Band minimum with Rashba spin–orbit coupling, in an oblique lattice with plane group p1

A spin-½ particle in the infinite plane has H = p² + 0.6 p₁σy − 0.6 p₂σx + V, where p₁ and p₂ are the components of −i∇ along ∇x and across it (on the side of ∇y), and

V = −0.3 C₁ − 0.3 C₂ + 0.2 C₃
C₁ = cos x
C₂ = cos y
C₃ = sin(x − y)

The coordinates are the phases bᵢ·r of the cell's reciprocal basis, so ∇² = ∂x² + 0.5∂x∂y + 1.5∂y², with energies in units of ħ²b₁²/2m. Reciprocal vectors G = (h, j) have integer entries, and |G|² = h² + 0.5hj + 1.5j². Bound its least energy E₁ over all Bloch vectors. Γ is the point k = 0.

Bounds are rounded outwards (lower ones down, upper ones up), and squared distances are rounded up. Percentages come from the printed numbers.

Term by term V ≥ −(0.3×1 + 0.3×1 + 0.2×1) = −0.8, and subdividing the cell proves V ≥ v = −0.698. First bound E₀, the least energy of p² + V, whose eigenfunction is positive and so fully symmetric.

function | t = p² | mean square
f₁ = 1 | 0 | 1
f₂ = cos x | 1 | 1/2
f₃ = cos y | 1.5 | 1/2
f₄ = sin y | 1.5 | 1/2
f₅ = cos(x − y) | 2 | 1/2
f₆ = sin(x − y) | 2 | 1/2
f₇ = cos(x + y) | 3 | 1/2
f₈ = cos 2x | 4 | 1/2
f₉ = sin(2x − y) | 4.5 | 1/2

C₁f₁ = f₂
C₂f₁ = f₃
C₃f₁ = f₆
Vf₁ = −0.3 f₂ − 0.3 f₃ + 0.2 f₆
C₁f₂ = (1/2) f₁ + (1/2) f₈
C₂f₂ = (1/2) f₅ + (1/2) f₇
C₃f₂ = −(1/2) f₄ + (1/2) f₉
Vf₂ = −0.15 f₁ − 0.1 f₄ − 0.15 f₅ − 0.15 f₇ − 0.15 f₈ + 0.1 f₉

Orthogonal to f₁ and f₂, p² + V ≥ t + v ≥ 1 − 0.698 = 0.302. So E = −0.107 is a lower bound if the Schur complement of p² + V − E on f₁ and f₂ is nonnegative. Each other function lowers that by at most the product of its couplings over t + v − E, which leaves [[a, b], [b, c]], with
a = 0.107 − 0.045/0.909 − 0.02/1.409 ≥ 0.0433
c = 0.5535 − 0.005/0.909 − 0.01125/1.409 − 0.01125/2.409 − 0.01125/3.409 − 0.005/3.909 ≥ 0.5307
b = −0.15
As a > 0 and ac ≥ b², E₀ ≥ −0.107. From above, f₁ + u f₂ has energy (−0.3 u + 0.5 u²)/(1 + 0.5 u²), and u = 0.29 gives E₀ ≤ −0.043. More functions give −0.0834 ≤ E₀ ≤ −0.0833.

Without V the least energy is min [p² − 0.6 |p|] = −0.09, so E₁ ≥ −0.788. Multiplying the minimizing spinor plane wave by that eigenfunction gives E₁ ≤ E₀ − 0.09 ≤ −0.173. Completing squares, H = (p₁ + 0.3σy)² + (p₂ − 0.3σx)² − 0.18 + V. A gauge field, even a matrix one, can't bring the kinetic energy below that of the spinor's modulus, so this diamagnetic inequality gives E₁ ≥ E₀ − 0.18 ≥ −0.264. Or give a share s of p² to the spin terms and the rest to V, and add the two parts' least energies. These rows include the best of s = 0.1, 0.2, …, 0.9:

s | spin part ≥ | lattice part ≥ | E₁ ≥
0.3 | −0.300 | −0.117 | −0.417
0.5 | −0.180 | −0.158 | −0.338
0.7 | −0.129 | −0.236 | −0.365

The equal energies at ±k (time reversal) leave 1/2 of the zone, a polygon with corners (3/23, −12/23), (−3/23, 12/23), (14/23, −10/23), (9/23, 10/23) and (9/23, −13/23). Keep 78 spinor waves, and use H ≥ p² − 0.6 |p| − 0.698 on the rest, with |p| ≥ |G| − max |k|, in a Schur complement at energy 0.6, to get a lower matrix. Cut the domain into cells, and let μ be the lower matrix's least eigenvalue at k, which is at most the lowest band there. For any point c, μ − |k − c|² is concave in k, so its least value at the corners bounds the whole cell. With rounded entries, eight triangles give E₁ ≥ −0.254:

corners | μ there | c | squared distance to c | least difference
(0, 0), (−3/23, 12/23), (9/23, 10/23) | −0.115, −0.117, −0.106 | (0.12, 0.26) | 0.132, 0.133, 0.144 | −0.250
(3/23, −12/23), (0, 0), (6/23, −1/23) | −0.117, −0.115, −0.182 | (0.21, −0.24) | 0.137, 0.106, 0.066 | −0.254
(3/23, −12/23), (14/23, −10/23), (9/46, −13/46) | −0.117, −0.106, −0.188 | (0.3, −0.35) | 0.088, 0.093, 0.015 | −0.205
(3/23, −12/23), (14/23, −10/23), (9/23, −13/23) | −0.117, −0.106, −0.106 | (0.36, −0.48) | 0.061, 0.071, 0.011 | −0.178
(9/46, −13/46), (14/23, −10/23), (6/23, −1/23) | −0.188, −0.106, −0.182 | (0.34, −0.21) | 0.034, 0.118, 0.042 | −0.224
(6/23, −1/23), (0, 0), (9/23, 10/23) | −0.182, −0.115, −0.106 | (0.26, 0.17) | 0.069, 0.134, 0.140 | −0.251
(6/23, −1/23), (1/2, 0), (9/23, 10/23) | −0.182, −0.150, −0.106 | (0.31, 0.15) | 0.064, 0.056, 0.140 | −0.246
(6/23, −1/23), (14/23, −10/23), (1/2, 0) | −0.182, −0.106, −0.150 | (0.4, −0.18) | 0.038, 0.115, 0.068 | −0.221

Ritz's value at about (0.248, −0.206), found by the bisection below, gives E₁ ≤ −0.190776. The slack is the distance to the best upper bound, as a share of E₀ − E₁ ≈ 0.107. Now bisect the worst cell repeatedly, each half keeping its parent's bound if that is better. Here the corner values and distances aren't rounded.

method | E₁ ≥ | slack | time
diamagnetic | −0.264 | 68% | –
sharing, s = 0.5 | −0.338 | 138% | –
three triangles | −0.522 | 310% | 13 ms
eight triangles | −0.250 | 55% | 48 ms
30 triangles | −0.205 | 13% | 0.2 s
120 triangles | −0.190830 | 0.050% | 0.9 s
500 triangles | −0.190777 | 0.00093% | 4.0 s

So −0.190777 ≤ E₁ ≤ −0.190776. At Γ the band is at least −0.115, so the minimum isn't there. The spin terms gain between 1.19 and 1.20 times what they do without V. At other couplings:

spin–orbit terms times | E₀ − E₁ | without V | a near-best k
0.5 | [0.026, 0.027] | 0.023 | (0.06, −0.12)
1 | [0.107, 0.108] | 0.090 | (0.25, −0.21)
1.5 | [0.260, 0.261] | 0.203 | (0.43, 0.26)